H₆⁵⁺ as a trigonal prism: a lower bound from the local energy, built term by term

An electron moves around these fixed nuclei, with positions (x, y, z) in bohr:
  1: charge 1 at (0.81, 0, 0.7)
  2: charge 1 at (−0.4, 0.7, 0.7)
  3: charge 1 at (−0.4, −0.7, 0.7)
  4: charge 1 at (0.81, 0, −0.7)
  5: charge 1 at (−0.4, 0.7, −0.7)
  6: charge 1 at (−0.4, −0.7, −0.7)
E is the ground-state energy. In atomic units, without the constant repulsion between the nuclei, H = −∇²/2 + V, where V is the sum over the nuclei of −(charge)/(distance from the nucleus). Write Δ for ∇².
A variational calculation with many Gaussians gives E ≈ −4.2360 (computed). The task is to prove a lower bound without a basis set.

Terms that are alike share a coefficient, and are written as sums:
  Σ is over all the nuclei
  Σ_K is over the pairs (1, 2), (1, 3), (2, 3), (4, 5), (4, 6) and (5, 6), 1.4 apart
  Σ_L is over the pairs (1, 4), (2, 5) and (3, 6), 1.4 apart
  Σ_M is over the pairs (1, 5), (1, 6), (2, 4), (2, 6), (3, 4) and (3, 5), 2.0 apart
  Σ_T is over the triples (1, 2, 3) and (4, 5, 6)
Inside a sum, a, b and d are the electron's distances from the first, second and third nucleus. So |∇a| = 1 and Δa = 2/a, and c = ∇a·∇b is the cosine of the angle between the directions to the two nuclei. Also r² = x² + y² + z².

The local energy of φ = exp(−S) is
  W = Hφ/φ = V + ΔS/2 − |∇S|²/2.
For any state ψ, integration by parts gives ⟨ψ|H − W|ψ⟩ = ∫|∇ψ − ψ∇φ/φ|²/2 ≥ 0, so E ≥ inf W (Barta's inequality). Here S must be finite inside the region. It may have cusps, but no kink across a surface, which would add a delta function to W. W is concave in the coefficients of S, so optimizing them is a convex problem with one constraint for each configuration, and only a few constraints are active. Adding a multiple of f to S changes W at the rate Δf/2 − ∇S·∇f. It can raise the best bound by at most its coefficient times the sum of these rates, weighted by the active constraints' Lagrange multipliers. Limits are for ε → 0⁺. Where W diverges, the constraint is that its leading coefficient is not negative, and the rates are those of that coefficient. The rates use the printed coefficients. Multipliers and optimized values are only computed. The multipliers add up to 1, apart from those where W diverges, and negligible ones are left out. “Proved” means that W ≥ the bound was verified for all configurations by interval arithmetic on boxes, with 1/r as a coordinate far away, and with each pole bounded through its coefficient. Proved bounds are rounded down, and the gaps and their percentages come from the bounds and E as printed.

Start with S = α Σ(a), a product of orbitals on all the nuclei. W's poles at the nuclei must not be negative, so α ≥ 1. But far away all the ∇a are parallel, so |∇S|² tends to at least 36, and the best bound is only −18. S needs each cusp only near its own nucleus.

Each new term comes from a scan of simple ones, with additive constants sized from the variational calculation. Every candidate in turn is added, with all the coefficients roughly optimized, and one is picked by how close its bound comes to the computed E, with a penalty for a long formula. The other candidates shown are sampled afterwards, favouring those that gain, but leaving out any that beat it or nearly tie. Pairs of the candidates shown are tried too, though some may be skipped. A pair is kept only if it looks clearly better than those tried that include the term picked and have no tiny coefficient. The search also tries dropping a term that it added earlier, or changing any additive constant in it. These tries are reported only when they are adopted.

Round 1. About 120 candidates are tried for a term βf, including these:
  f = 1/Σ(a), for which, with m for the sum, ∇m = Σ((1)∇a), Δm = Σ(2/a) and Δf = 2|∇m|²/m³ − Δm/m².
  f = (x³ − 3xy²)/(3 + r²)³, Δf = −54x³/(3 + r²)⁴ + 162xy²/(3 + r²)⁴ + 48r²x³/(3 + r²)⁵ − 144r²xy²/(3 + r²)⁵.
  f = ln(Σ(exp(−1.2a))), for which, with m for the sum, ∇m = Σ((−1.2 exp(−1.2a))∇a), Δm = Σ((1.44 − 2.4/a) exp(−1.2a)) and Δf = Δm/m − |∇m|²/m².
  f = Σ_T(abd/(a + b + d)²).
  f = Σ_L((a − b)²/(a + b)²), Δf = Σ_L(4(a − b)/(a(a + b)²) − 4(a − b)/(b(a + b)²) + 4(1 − c)/(a + b)² − 4(a − b)²/(a(a + b)³) − 4(a − b)²/(b(a + b)³) + 12(1 + c)(a − b)²/(a + b)⁴).
With all the coefficients optimized again:
  f | best β | bound
  1/Σ(a) | −15 | −12.50
  (x³ − 3xy²)/(3 + r²)³ | no gain (meaning under about 1% of what is left to gain)
  ln(Σ(exp(−1.2a))) | −1.4 | −4.34
  Σ_T(abd/(a + b + d)²) | 4.0 | −5.02
  Σ_L((a − b)²/(a + b)²) | −0.47 | −5.30
Keep ln(Σ(exp(−1.2a))), so that S = α Σ(a) + β ln(Σ(exp(−1.2a))).
With β = −1.4 and α = 0.126, E ≥ −4.349 is proved, which leaves a gap of 0.11 to the computed E.
At the optimum, the active constraints are:
  (1) (0, 0, 0), 1.1 from nuclei 1, 2, 3, 4, 5 and 6: multiplier 0.52
  (2) (1.07, 0, 0.97), 0.37 from nucleus 1: multiplier 0.48

Round 2. About 110 candidates are tried for a term γf, including these:
  f = Σ_T(ln(a + b + d)).
  f = Σ_T(ln(a² + b² + d²)).
  f = Σ(ln(1 + a)), Δf = Σ(2/(a(1 + a)) − 1/(1 + a)²).
  f = ln(Σ(1/(2 + a)²)), for which, with m for the sum, ∇m = Σ((−2/(2 + a)³)∇a), Δm = Σ(6/(2 + a)⁴ − 4/(a(2 + a)³)) and Δf = Δm/m − |∇m|²/m².
The rates are left out, because not all their weighted sums are reliable.
With all the coefficients optimized again:
  f | best γ | bound
  Σ_T(ln(a + b + d)) | −0.10 | −4.344
  Σ_T(ln(a² + b² + d²)) | 0.018 | −4.337
  Σ(ln(1 + a)) | −0.20 | −4.322
  ln(Σ(1/(2 + a)²)) | 0.76 | −4.307
Some of their pairs, including the one that looked best, as γf + δg:
  f | g | best γ, δ | bound
  Σ_T(ln(a² + b² + d²)) | ln(Σ(1/(2 + a)²)) | 0.0035, 0.76 | −4.305
  Σ_T(ln(a + b + d)) | Σ_T(ln(a² + b² + d²)) | −0.46, 0.13 | −4.278
  Σ_T(ln(a² + b² + d²)) | Σ(ln(1 + a)) | 0.036, −0.22 | −4.301
  Σ_T(ln(a + b + d)) | ln(Σ(1/(2 + a)²)) | 0.014, 0.78 | −4.307
Keep Σ_T(ln(a + b + d)) and Σ_T(ln(a² + b² + d²)), so that S = α Σ(a) + β ln(Σ(exp(−1.2a))) + γ Σ_T(ln(a + b + d)) + δ Σ_T(ln(a² + b² + d²)).
With δ = 0.13, γ = −0.46, β = −1.466 and α = 0.1598, E ≥ −4.28 is proved, which leaves a gap of 0.044.
At the optimum, the active constraints are:
  (1) (0.3, 0.4, 0), 0.95 from nuclei 1 and 4: multiplier 0.6
  (2) (1.2, 0, 1.2), 0.63 from nucleus 1: multiplier 0.34
  (3) (0.76, 0, 0.79), 0.10 from nucleus 1: multiplier 0.06

Round 3. About 90 candidates are tried for a term ηf, including these:
  f = Σ(1/(0.3 + a²)), Δf = Σ(8a²/(0.3 + a²)³ − 6/(0.3 + a²)²).
  f = Σ_K(ln(3 + (a − b)²)), Δf = Σ_K(4(a − b)/(a(3 + (a − b)²)) − 4(a − b)/(b(3 + (a − b)²)) + 4(1 − c)/(3 + (a − b)²) + 8(a − b)²(c − 1)/(3 + (a − b)²)²).
  f = Σ_K((a − b)⁴), Δf = Σ_K(8(a − b)³/a − 8(a − b)³/b + 24(1 − c)(a − b)²).
One more from the sample is left out, because its weighted sum of rates is unreliable.
With all the coefficients optimized again:
  f | rates at (1), (2), (3) | weighted sum | best η | bound
  Σ(1/(0.3 + a²)) | 1.2, 6.5, −25 | 1.4 | 0.0032 | −4.277
  Σ_K(ln(3 + (a − b)²)) | 1.5, −0.43, −7.8 | 0.29 | 0.040 | −4.272
  Σ_K((a − b)⁴) | 5.1, 0.75, −76 | −1.2 | no gain
Keep Σ_K(ln(3 + (a − b)²)), so that S = α Σ(a) + β ln(Σ(exp(−1.2a))) + γ Σ_T(ln(a + b + d)) + δ Σ_T(ln(a² + b² + d²)) + η Σ_K(ln(3 + (a − b)²)).
With η = 0.04, δ = 0.08, γ = −0.42, β = −1.51 and α = 0.159, E ≥ −4.273 is proved, which leaves a gap of 0.037.
At the optimum, the active constraints are:
  (1) (0.39, 0.3, 0), 0.87 from nuclei 1 and 4: multiplier 0.61
  (2) (1.37, 0, 0.96), 0.62 from nucleus 1: multiplier 0.36
  (3) (0.8, 0, 0.76), 0.061 from nucleus 1: multiplier 0.03

Round 4. About 90 candidates are tried for a term ζf, including these:
  f = Σ_K(ln(1 + (a − b)²)), Δf = Σ_K(4(a − b)/(a(1 + (a − b)²)) − 4(a − b)/(b(1 + (a − b)²)) + 4(1 − c)/(1 + (a − b)²) + 8(a − b)²(c − 1)/(1 + (a − b)²)²).
  f = Σ_L(ln(a + b)), Δf = Σ_L(2/(a(a + b)) + 2/(b(a + b)) − 2(1 + c)/(a + b)²).
  f = Σ_L(ab/(a + b)), Δf = Σ_L(2a/(b(a + b)) + 2b/(a(a + b)) + 2c/(a + b) − 2a(2 + c)/(a + b)² − 2b(2 + c)/(a + b)² + 4ab(1 + c)/(a + b)³).
  f = Σ_M(ab/(0.3 + a + b)), Δf = Σ_M(2a/(b(0.3 + a + b)) + 2b/(a(0.3 + a + b)) + 2c/(0.3 + a + b) − 2a(2 + c)/(0.3 + a + b)² − 2b(2 + c)/(0.3 + a + b)² + 4ab(1 + c)/(0.3 + a + b)³).
With all the coefficients optimized again:
  f | rates at (1), (2), (3) | weighted sum | best ζ | bound
  Σ_K(ln(1 + (a − b)²)) | 2.7, −1.8, −27 | 0.19 | no gain
  Σ_L(ln(a + b)) | 1.47, −2.64, 7.56 | 0.17 | 0.0077 | −4.271
  Σ_L(ab/(a + b)) | 0.41, −2.2, 13 | −0.15 | −0.049 | −4.268
  Σ_M(ab/(0.3 + a + b)) | 0.64, −4.1, 23 | −0.40 | −0.036 | −4.265
Keep Σ_M(ab/(0.3 + a + b)), so that S = α Σ(a) + β ln(Σ(exp(−1.2a))) + γ Σ_T(ln(a + b + d)) + δ Σ_T(ln(a² + b² + d²)) + η Σ_K(ln(3 + (a − b)²)) + ζ Σ_M(ab/(0.3 + a + b)).
With ζ = −0.04, η = 0.04, δ = 0.05, γ = −0.32, β = −1.555 and α = 0.1613, E ≥ −4.266 is proved, which leaves a gap of 0.030.
At the optimum, the active constraints are:
  (1) (0.62, 0.66, 0), 0.98 from nuclei 1 and 4: multiplier 0.455
  (2) (0.4, 0, 0.7), 0.41 from nucleus 1: multiplier 0.33
  (3) (1.2, 0, 0.9), 0.44 from nucleus 1: multiplier 0.21
  (4) (0.82, 0, 0.78), 0.081 from nucleus 1: multiplier 0.005

Round 5. About 70 candidates are tried for a term κf, including these:
  f = Σ_M(1/(a² + b²)), Δf = Σ_M(−12/(a² + b²)² + 8a²/(a² + b²)³ + 8b²/(a² + b²)³ + 16abc/(a² + b²)³).
  f = Σ_T(1/(a + b + d)).
  f = ln(Σ(1/(0.5 + a)²)), for which, with m for the sum, ∇m = Σ((−2/(0.5 + a)³)∇a), Δm = Σ(6/(0.5 + a)⁴ − 4/(a(0.5 + a)³)) and Δf = Δm/m − |∇m|²/m².
  f = Σ_L(ln(0.3 + ab)), Δf = Σ_L(2a/(b(0.3 + ab)) + 2b/(a(0.3 + ab)) + 2c/(0.3 + ab) − a²/(0.3 + ab)² − b²/(0.3 + ab)² − 2abc/(0.3 + ab)²).
With all the coefficients optimized again:
  f | rates at (1), (2), (3), (4) | weighted sum | best κ | bound
  Σ_M(1/(a² + b²)) | 0.31, −0.26, 1.7, 1.7 | 0.42 | 0.012 | −4.2616
  Σ_T(1/(a + b + d)) | 0.19, −0.60, 0.41, −0.89 | −0.030 | −0.35 | −4.2574
  ln(Σ(1/(0.5 + a)²)) | 0.65, −0.90, 1.4, −23 | 0.18 | no gain
  Σ_L(ln(0.3 + ab)) | −1.00, 3.38, −4.45, 31.1 | −0.12 | no gain
Keep Σ_T(1/(a + b + d)), so that S = α Σ(a) + β ln(Σ(exp(−1.2a))) + γ Σ_T(ln(a + b + d)) + δ Σ_T(ln(a² + b² + d²)) + η Σ_K(ln(3 + (a − b)²)) + ζ Σ_M(ab/(0.3 + a + b)) + κ Σ_T(1/(a + b + d)).
With κ = −0.3, ζ = −0.065, η = 0.044, δ = 0.04, γ = −0.47, β = −1.611 and α = 0.186, E ≥ −4.259 is proved, which leaves a gap of 0.023.

In all, S = 0.186 Σ(a) − 1.611 ln(Σ(exp(−1.2a))) − 0.47 Σ_T(ln(a + b + d)) + 0.04 Σ_T(ln(a² + b² + d²)) + 0.044 Σ_K(ln(3 + (a − b)²)) − 0.065 Σ_M(ab/(0.3 + a + b)) − 0.3 Σ_T(1/(a + b + d))
gives E ≥ −4.259. The gap is 0.54% of the binding energy, −E.